Tangent bounds for a 3D quantum dot with 9 electrons (7 up, 2 down) at coupling 1

In the 3D continuum and in oscillator units, 9 electrons (7 up, 2 down) have H = Σ (pᵢ² + rᵢ²)/2 + Σ 1/rᵢⱼ, with 36 pairs. Bound the lowest energy E.

Final and intermediate bounds are rounded outwards (lower ones down, upper ones up), with their coefficients rounded in the safe direction. Gaps come from the printed bounds.

1. No repulsion. The shells hold 1, 3, 3 up and 1, 1 down, with ten quanta in all, so E ≥ 10 + 27/2 = 23.5.

2. One tangent. 1/r is convex in r², so 1/r ≥ 3/(2d) − r²/(2d³) for any d > 0, which leaves a solvable oscillator. The sum of rᵢⱼ² is the particle number times the sum of squared distances from the centre of mass, so only the relative modes soften, to a frequency Ω. Here Ω² = 1 − 9/d³ and the constant is 54/d. Filling shells, the relative modes give at least 22Ω. At and near the optimized d:
d = 2.4: Ω = √(1 − 9/2.4³) ≥ 0.5907 and E ≥ 3/2 + 22·0.5907 + 54/2.4 ≥ 36.99
d = 2.7: Ω = √(1 − 9/2.7³) ≥ 0.7367 and E ≥ 3/2 + 22·0.7367 + 54/2.7 ≥ 37.70
d = 3.4: Ω = √(1 − 9/3.4³) ≥ 0.8780 and E ≥ 3/2 + 22·0.8780 + 54/3.4 ≥ 36.69

3. A tangent for each kind of pair. Take d = 2.6 for the 14 ↑↓ pairs, 2.8 for the 21 ↑↑ pairs and 3 for the one ↓↓ pair.
The ↑ and ↓ clouds oscillate against each other at √(1 − 9/2.6³) ≥ 0.6985.
Within ↑ there are at least 18 quanta with zero-point motion, at √(1 − 7/2.8³ − 2/2.6³) ≥ 0.7532.
Within ↓ there are at least 5/2 quanta with zero-point motion, at √(1 − 2/3³ − 7/2.6³) ≥ 0.7263.
E ≥ 3/2 + (3/2)·0.6985 + 18·0.7532 + (5/2)·0.7263 + 21/2.6 + 31.5/2.8 + 1.5/3 ≥ 37.74.

4. Onsager's smearing. Smear each electron over a ball of radius 0.48R, which can only lower the repulsion, and add an opposite ball of charge 9 and radius R at their centre of mass. The field's energy is positive, a ball's own is 0.6Q²/radius, and the big one's potential at a distance s is at least 9(3R² − s²)/(2R³). So Σ 1/rᵢⱼ ≥ C/R − Σ rᵢⱼ²/(2R³), with C = 1.5·9² − 0.3·9²·0.48² − 0.6·9² − 0.6·9/0.48 ≥ 56.05, where step 2 had 54.
R = 2.7: Ω = √(1 − 9/2.7³) ≥ 0.7367 and E ≥ 3/2 + 22·0.7367 + 56.05/2.7 ≥ 38.46

5. A determinant. Fill the unit oscillator's orbitals, labelled by Cartesian quanta: (0,0,0) (1,0,0) (0,1,0) (0,0,1) (1,1,0) (1,0,1) (0,1,1) for spin up; (0,0,0) (0,1,0) for spin down. The pair distribution follows from the form factors ⟨a|e^(ik·r)|b⟩, quoted without e^(−x/2), where x = k²/2. Each mode contributes the Laguerre polynomial Lₙ(y) on the diagonal, and the squared modulus (m!/n!)y^(n−m)[Lₘ^(n−m)(y)]² between m < n quanta, with y half the square of that component of k.
Averaged over directions, the square of the diagonal form factors' sum is 81 − 60x + 14.8x² − 4x³/3 + x⁴/21.
Exchange removes the sum of all squared moduli, 7 + 2.2x² − 2x³/35 + x⁴/21 (spin up) and 2 + x²/5 (spin down).
Halving the rest, Σ⟨e^(ik·rᵢⱼ)⟩ = (36 − 30x + 6.2x² − 67x³/105)e^(−x). By Fourier transformation, xʲe^(−x) adds to ⟨rˢ⟩ the Gaussian's value times (−s/2)(1 − s/2)…(j − 1 − s/2).
In Σ⟨1/rᵢⱼ⟩ the powers of x count as 1, 1/2, 3/4, 15/8 times √(2/π), which gives (36 − 15 + 4.65 − 67/56)·√(2/π) ≤ 19.512.
No particle can lose a quantum, so the centre of mass is in its ground state, and the relative motion has the oscillator energy 10 + 12 = 22, half of it kinetic.

6. The upper bound. Stretching only the relative coordinates by t gives ⟨H⟩ ≤ 3/2 + 11/t² + 11t² + 19.512/t. At t = 1.2, E ≤ 41.24.

Result: 38.46 ≤ E ≤ 41.24. Relative to the trial energy's rise above step 1, 17.74, the gaps are 20.0% (one tangent), 19.7% (tangents by spin) and 15.7% (Onsager). The trial state's pairs have an rms distance of 1.2·√(9·22/36) ≈ 2.81 and a mean 1/r of 0.452, where step 2's tangent at d = 2.7 credits them with 0.355.

The smearing and the same determinant at other couplings, with gaps relative to the upper bound's rise above 47/2:
Coupling 0.2: 26.6886 ≤ 3/2 + 22·√(1 − 1.8/2.4³) + 11.21/2.4 ≤ E ≤ 3/2 + 11(1.04² + 1/1.04²) + 3.9024/1.04 ≤ 27.3201, a gap of 16.5%
Coupling 0.6: 32.754 ≤ 3/2 + 22·√(1 − 5.4/2.54³) + 33.63/2.54 ≤ E ≤ 3/2 + 11(1.12² + 1/1.12²) + 11.7072/1.12 ≤ 34.521, a gap of 16.0%
Coupling 1.5: 45.203 ≤ 3/2 + 22·√(1 − 13.5/2.86³) + 84.075/2.86 ≤ E ≤ 3/2 + 11(1.28² + 1/1.28²) + 29.268/1.28 ≤ 49.102, a gap of 15.2%
Coupling 2.5: 57.628 ≤ 3/2 + 22·√(1 − 22.5/3.15³) + 140.125/3.15 ≤ E ≤ 3/2 + 11(1.43² + 1/1.43²) + 48.78/1.43 ≤ 63.486, a gap of 14.7%
Coupling 5: 84.65 ≤ 3/2 + 22·√(1 − 45/3.74³) + 280.25/3.74 ≤ E ≤ 3/2 + 11(1.7² + 1/1.7²) + 97.56/1.7 ≤ 94.49, a gap of 13.9%

Second case. 9 electrons (7 up, 2 down) have H = Σ (pᵢ² + rᵢ²)/2 + Σ 8/rᵢⱼ, with 36 pairs.

1. No repulsion. As in the last case.

2. One tangent. Here Ω² = 1 − 72/d³ and the constant is 432/d. Filling shells, the relative modes give at least 22Ω. At and near the optimized d:
d = 4.3: Ω = √(1 − 72/4.3³) ≥ 0.3072 and E ≥ 3/2 + 22·0.3072 + 432/4.3 ≥ 108.72
d = 5.4: Ω = √(1 − 72/5.4³) ≥ 0.7367 and E ≥ 3/2 + 22·0.7367 + 432/5.4 ≥ 97.70

3. A tangent for each kind of pair. Take d = 4.2 for the 14 ↑↓ pairs, 4.34 for the 21 ↑↑ pairs and 4.5 for the one ↓↓ pair.
The ↑ and ↓ clouds oscillate against each other at √(1 − 72/4.2³) ≥ 0.1678.
Within ↑ there are at least 18 quanta with zero-point motion, at √(1 − 56/4.34³ − 16/4.2³) ≥ 0.3146.
Within ↓ there are at least 5/2 quanta with zero-point motion, at √(1 − 16/4.5³ − 56/4.2³) ≥ 0.2618.
E ≥ 3/2 + (3/2)·0.1678 + 18·0.3146 + (5/2)·0.2618 + 168/4.2 + 252/4.34 + 12/4.5 ≥ 108.80.

4. Onsager's smearing. Smear each electron over a ball of radius 0.48R, which can only lower the repulsion, and add an opposite ball of charge 9 and radius R at their centre of mass. The field's energy is positive, a ball's own is 0.6Q²/radius, and the big one's potential at a distance s is at least 9(3R² − s²)/(2R³). So Σ 1/rᵢⱼ ≥ C/R − Σ rᵢⱼ²/(2R³), with C = 1.5·9² − 0.3·9²·0.48² − 0.6·9² − 0.6·9/0.48 ≥ 56.05, where step 2 had 54.
R = 4.3: Ω = √(1 − 72/4.3³) ≥ 0.3072 and E ≥ 3/2 + 22·0.3072 + 448.4/4.3 ≥ 112.53

5. A determinant. As in the last case.

6. The upper bound. Stretching only the relative coordinates by t gives ⟨H⟩ ≤ 3/2 + 11/t² + 11t² + 156.10/t. At t = 1.97, E ≤ 126.27.

Result: 112.53 ≤ E ≤ 126.27. Relative to the trial energy's rise above step 1, 102.77, the gaps are 17.1% (one tangent), 17.0% (tangents by spin) and 13.4% (Onsager). The trial state's pairs have an rms distance of 1.97·√(9·22/36) ≈ 4.62 and a mean 1/r of 0.275, where step 2's tangent at d = 4.3 credits them with 0.215.

The smearing and the same determinant at other couplings, with gaps relative to the upper bound's rise above 47/2:
Coupling 1.6: 46.503 ≤ 3/2 + 22·√(1 − 14.4/2.9³) + 89.68/2.9 ≤ E ≤ 3/2 + 11(1.3² + 1/1.3²) + 31.2192/1.3 ≤ 50.614, a gap of 15.2%
Coupling 4.8: 82.65 ≤ 3/2 + 22·√(1 − 43.2/3.7³) + 269.04/3.7 ≤ E ≤ 3/2 + 11(1.7² + 1/1.7²) + 93.6576/1.7 ≤ 92.19, a gap of 13.9%
Coupling 12: 145.26 ≤ 3/2 + 22·√(1 − 108/4.85³) + 672.6/4.85 ≤ E ≤ 3/2 + 11(2.2² + 1/2.2²) + 234.144/2.2 ≤ 163.45, a gap of 13.0%
Coupling 20: 201.85 ≤ 3/2 + 22·√(1 − 180/5.7³) + 1121/5.7 ≤ E ≤ 3/2 + 11(2.6² + 1/2.6²) + 390.24/2.6 ≤ 227.58, a gap of 12.6%
Coupling 40: 317.8 ≤ 3/2 + 22·√(1 − 360/7.14³) + 2242/7.14 ≤ E ≤ 3/2 + 11(3.3² + 1/3.3²) + 780.48/3.3 ≤ 358.9, a gap of 12.3%